CO₂²¹⁺ as a symmetric line: a two-sided bound from Temple's inequality, with the next level bounded by Sturmians

An electron moves around these fixed nuclei, with positions (x, y, z) in bohr:
  1: charge 6 at (0, 0, 0)
  2: charge 8 at (0, 0, 0.14)
  3: charge 8 at (0, 0, −0.14)
E is the ground-state energy. In atomic units, without the constant repulsion between the nuclei, H = −∇²/2 + V, where V is the sum over the nuclei of −(charge)/(distance from the nucleus). Write Δ for ∇².
A variational calculation with many Gaussians gives E ≈ −115.46 (computed). It guides the search, but the proof does not rely on it. The task is to bound E from both sides, without a basis set. Proved bounds are rounded outwards at each step, and the window comes from the printed bounds.

Let E₁ be the next level among states that are even in x, y and z, as the lowest one is. On these states (H − E)(H − E₁) ≥ 0, as no level lies between. For a trial state with mean ⟨H⟩ < E₁ and variance σ² = ⟨H²⟩ − ⟨H⟩², that gives
  ⟨H⟩ − σ²/(E₁ − ⟨H⟩) ≤ E ≤ ⟨H⟩ (Temple's inequality).
E₁ may be replaced by a proved lower bound that is still above ⟨H⟩, but not by a variational estimate, which is too high. So first bound E₁ from below.

Let T = (k² − ∇²)/2. By the Birman–Schwinger principle, H has as many levels below −k²/2 as −kT⁻¹V has eigenvalues above k. For one nucleus of charge Z, that operator's eigenvalues are Z/n, and its eigenfunctions are the Sturmians of shell n, which are hydrogen-like orbitals that all have the exponent k. Keep the shells n ≤ N on each nucleus, and raise its other eigenvalues to Z/(N + 1). In the inner product ⟨f|T|g⟩, that gives
  −kT⁻¹V ≤ C + F,
where the number C is the sum of Z/(N + 1) over the nuclei, and F is the sum of Z(1/n − 1/(N + 1)) times the projection on each shell that is kept. F has finite rank, so its eigenvalues are those of a small matrix of the Sturmians' overlaps. These are polynomials times exponentials, such as (1 + kR) exp(−kR) for two 1s Sturmians a distance R apart. If C plus F's second largest eigenvalue on these states is at most k, then E₁ ≥ −k²/2. Each step tries one more shell on each group of nuclei, up to N = 3, and keeps the best if it gains enough. Here are the smallest such k, rounded up, as shells are added, where N is listed for the groups of nuclei {1} and {2, 3}:
  N | size of the matrix | C | k | F's two largest eigenvalues | −k²/2, rounded down
  1, 1 | 2 | 11.000 | 12.3 | 6.293, 1.275 | −76
  2, 1 | 3 | 10.000 | 11.9 | 7.264, 1.885 | −71
  1, 2 | 4 | 8.333 | 10.4 | 9.050, 2.051 | −55 (kept)
  2, 2 | 5 | 7.333 | 9.58 | 10.342, 2.238 | −46 (kept)
  1, 3 | 8 | 7.000 | 9.64 | 10.623, 2.639 | −47
One more step, not shown, raises the bound by less than 5% of its distance from the computed E, so it is not kept. At k = 9.58, the condition was verified in interval arithmetic, which proves E₁ ≥ −46.

Terms that are alike share a coefficient, and are written as sums:
  Σ is over all the nuclei
  Σ_A is over nucleus 1
  Σ_B is over nuclei 2 and 3
  Σ_K is over the pairs (1, 2) and (1, 3), 0.14 apart
  Σ_L is over the pair (2, 3), 0.28 apart
  Σ_T is over the triple (1, 2, 3)
Inside a sum, a, b and d are the electron's distances from the first, second and third nucleus. So |∇a| = 1 and Δa = 2/a, and c = ∇a·∇b is the cosine of the angle between the directions to the two nuclei. Also r² = x² + y² + z².

Now take ψ = P, with P a combination of Slater-like functions, so that Hψ = VP − ΔP/2. The variance is the mean square of Hψ/ψ − ⟨H⟩, the deviation of the local energy. The tables of regions show where that is large, but do not steer the search. Each round scans a fixed list of functions, with exponents and constants sized from the variational calculation, skipping any that are nearly combinations of those in use. Of the candidates that do not raise ⟨H⟩ too far, it keeps the one that gives the least σ². The others shown are sampled afterwards, favouring a low σ² or ⟨H⟩ but leaving out near-ties with the one kept. These rounds are only computed, and the last state is then treated rigorously.

Using the computed E, draw an exponent at random near 0.9√(−2E), and round it. Start with equal orbitals on all the nuclei, P = Σ(exp(−14a)).
Then ⟨H⟩ ≈ −112 and σ² ≈ 2500. Temple's correction is about 2500/66 ≈ 38.

Round 1. The variance comes from these regions:
  region | probability | share of σ² | mean deviation there
  within 0.05 of nucleus 1 | 6% | 37% | 60
  within 0.05 of nucleus 2 or 3 | 9% | 51% | 70
  in between | 78% | 12% | −12
  over 0.2 from every nucleus | 7% | under 0.5% | −8
Some of the candidates have these Laplacians:
  f = Σ_L((a + b) exp(−7a − 7b)), Δf = Σ_L((2/a + 2/b − 56 − 14a/b − 14b/a + 98a + 98b − 28c + 98ac + 98bc) exp(−7a − 7b)).
  f = Σ_L((a² − b²) exp(−20a) + (b² − a²) exp(−20b)), Δf = Σ_L((−120a + 40b²/a + 400a² − 400b² + 80bc) exp(−20a) + (40a²/b − 120b − 400a² + 80ac + 400b²) exp(−20b)).
  f = exp(−20√(0.05 + r²)), Δf = (400r²/(0.05 + r²) + 20r²/((0.05 + r²)√(0.05 + r²)) − 60/√(0.05 + r²)) exp(−20√(0.05 + r²)).
  f = Σ_K(exp(−10a − 10b)), Δf = Σ_K((−20/a − 20/b + 200 + 200c) exp(−10a − 10b)).
  f = Σ_L(exp(−7a − 7b)), Δf = Σ_L((−14/a − 14/b + 98 + 98c) exp(−7a − 7b)).
With the coefficients that minimize σ² for each of the 82 candidates, the results include:
  function | its coefficient | ⟨H⟩ | σ²
  Σ_L((a + b) exp(−7a − 7b)) | 17 | −112.97 | 304
  Σ_L((a² − b²) exp(−20a) + (b² − a²) exp(−20b)) | 4.7 | −114.43 | 1310
  exp(−20√(0.05 + r²)) | 77 | −115.08 | 127
  Σ_T(exp(−4.7a − 4.7b − 4.7d)) | 10 | −115.07 | 82.0
  Σ_K(exp(−10a − 10b)) | 0.88 | −112.31 | 2380
  Σ_L(exp(−7a − 7b)) | 9.3 | −115.15 | 160
Keep Σ_T(exp(−4.7a − 4.7b − 4.7d)). Rounded, P = Σ(exp(−14a)) + 10 Σ_T(exp(−4.7a − 4.7b − 4.7d)).
Then ⟨H⟩ ≈ −115.1 and σ² ≈ 82. Temple's correction is about 82/69 ≈ 1.2.

Round 2. The variance comes from these regions:
  region | probability | share of σ² | mean deviation there
  within 0.05 of nucleus 1 | 7% | 53% | 21
  within 0.05 of nucleus 2 or 3 | 5% | 11% | −12
  in between | 80% | 36% | −1
  over 0.2 from every nucleus | 8% | under 0.5% | −0.7
Some of the candidates have these Laplacians:
  f = Σ_K(exp(−7a − 7b)), Δf = Σ_K((−14/a − 14/b + 98 + 98c) exp(−7a − 7b)).
  f = Σ_L(exp(−2.8a − 11.2b) + exp(−11.2a − 2.8b)), Δf = Σ_L((−5.6/a − 22.4/b + 7.84(17 + 8c)) exp(−2.8a − 11.2b) + (−22.4/a − 5.6/b + 7.84(17 + 8c)) exp(−11.2a − 2.8b)).
  f = exp(−14√(0.02 + r²)), Δf = (196r²/(0.02 + r²) + 14r²/((0.02 + r²)√(0.02 + r²)) − 42/√(0.02 + r²)) exp(−14√(0.02 + r²)).
  f = Σ_L(b exp(−14a) + a exp(−14b)), Δf = Σ_L((2/b − 28b/a + 196b − 28c) exp(−14a) + (2/a − 28a/b + 196a − 28c) exp(−14b)).
With the coefficients that minimize σ² for each of the 81 candidates, the results include:
  function | its coefficient | ⟨H⟩ | σ²
  Σ_L(exp(−7a − 7b)) | 4.8 | −115.39 | 13.9
  Σ_K(exp(−7a − 7b)) | −1.5 | −115.07 | 68.9
  Σ_L(exp(−2.8a − 11.2b) + exp(−11.2a − 2.8b)) | 1.7 | −115.39 | 15.1
  exp(−14√(0.02 + r²)) | 3.5 | −115.16 | 62.2
  Σ_L(b exp(−14a) + a exp(−14b)) | 4.0 | −115.40 | 19.1
Keep Σ_L(exp(−7a − 7b)). Rounded, P = Σ(exp(−14a)) + 6 Σ_T(exp(−4.7a − 4.7b − 4.7d)) + 5 Σ_L(exp(−7a − 7b)).
Then ⟨H⟩ ≈ −115.40 and σ² ≈ 14. Temple's correction is about 14/69 ≈ 0.20.

Round 3. The variance comes from these regions:
  region | probability | share of σ² | mean deviation there
  within 0.05 of nucleus 1 | 6% | 2% | −0.5
  within 0.05 of nucleus 2 or 3 | 6% | 38% | 1
  in between | 80% | 58% | −0.2
  over 0.2 from every nucleus | 8% | 2% | 1.4
Some of the candidates have these Laplacians:
  f = Σ_B(exp(−20a)), Δf = Σ_B((400 − 40/a) exp(−20a)).
  f = Σ_B(a exp(−20a)), Δf = Σ_B((2/a − 80 + 400a) exp(−20a)).
  f = Σ_K(exp(−14b)/(0.1 + a)), Δf = Σ_K((−28/(b(0.1 + a)) + 196/(0.1 + a) − 2/(a(0.1 + a)²) + 28c/(0.1 + a)² + 2/(0.1 + a)³) exp(−14b)).
  f = Σ_A(exp(−20a)), Δf = Σ_A((400 − 40/a) exp(−20a)).
With the coefficients that minimize σ² for each of the 80 candidates, the results include:
  function | its coefficient | ⟨H⟩ | σ²
  Σ_B(exp(−20a)) | −0.22 | −115.437 | 4.65
  Σ_B(a exp(−20a)) | 2.2 | −115.451 | 2.17
  Σ_K(exp(−14b)/(0.1 + a)) | −0.046 | −115.404 | 10.6
  Σ_A(exp(−20a)) | 0.12 | −115.390 | 13.3
Keep Σ_B(a exp(−20a)). Rounded, P = Σ(exp(−14a)) + 4.6 Σ_T(exp(−4.7a − 4.7b − 4.7d)) + 4.6 Σ_L(exp(−7a − 7b)) + 2.2 Σ_B(a exp(−20a)).
Then ⟨H⟩ ≈ −115.450 and σ² ≈ 2.2. Temple's correction is about 2.2/69 ≈ 0.032.

Round 4. The variance comes from these regions:
  region | probability | share of σ² | mean deviation there
  within 0.05 of nucleus 1 | 6% | 21% | −1.5
  within 0.05 of nucleus 2 or 3 | 6% | 27% | 1.9
  in between | 80% | 46% | −0.1
  over 0.2 from every nucleus | 8% | 6% | 0.8
Some of the candidates have these Laplacians:
  f = Σ_B(a exp(−40a)), Δf = Σ_B((2/a − 160 + 1600a) exp(−40a)).
  f = Σ_L((a² − b²) exp(−40a) + (b² − a²) exp(−40b)), Δf = Σ_L((−240a + 80b²/a + 1600a² − 1600b² + 160bc) exp(−40a) + (80a²/b − 240b − 1600a² + 160ac + 1600b²) exp(−40b)).
  f = Σ_B(exp(−40a)), Δf = Σ_B((1600 − 80/a) exp(−40a)).
  f = Σ_K((b² − a²) exp(−20b)), Δf = Σ_K((40a²/b − 120b − 400a² + 80ac + 400b²) exp(−20b)).
  f = Σ_A(a exp(−20a)), Δf = Σ_A((2/a − 80 + 400a) exp(−20a)).
With the coefficients that minimize σ² for each of the 79 candidates, the results include:
  function | its coefficient | ⟨H⟩ | σ²
  Σ_K(exp(−7a − 7b)) | −0.21 | −115.4504 | 2.06
  Σ_B(a exp(−40a)) | −0.91 | −115.4530 | 1.53
  Σ_L((a² − b²) exp(−40a) + (b² − a²) exp(−40b)) | −1.0 | −115.4534 | 1.10
  Σ_B(exp(−40a)) | 0.11 | −115.4537 | 1.17
  Σ_K((b² − a²) exp(−20b)) | −1.6 | −115.4508 | 1.85
  Σ_A(a exp(−20a)) | 0.95 | −115.4512 | 1.66
Keep Σ_L((a² − b²) exp(−40a) + (b² − a²) exp(−40b)). Rounded, P = Σ(exp(−14a)) + 5.2 Σ_T(exp(−4.7a − 4.7b − 4.7d)) + 4.2 Σ_L(exp(−7a − 7b)) + 4.2 Σ_B(a exp(−20a)) − Σ_L((a² − b²) exp(−40a) + (b² − a²) exp(−40b)).
Then ⟨H⟩ ≈ −115.453 and σ² ≈ 1.1. Temple's correction is about 1.1/69 ≈ 0.016.
One more round finds a smaller σ², but it is below the search's preset floor on σ², so that state is not kept, and the search stops.

For the last state kept, integration with interval arithmetic on boxes, with separate bounds at the nuclei and far away, gives −115.4541 ≤ ⟨H⟩ ≤ −115.4527 and σ² ≤ 1.13. Temple's correction is at most 1.13/69.4 ≤ 0.0163, which proves −115.4704 ≤ E ≤ −115.4527, a window of 0.018.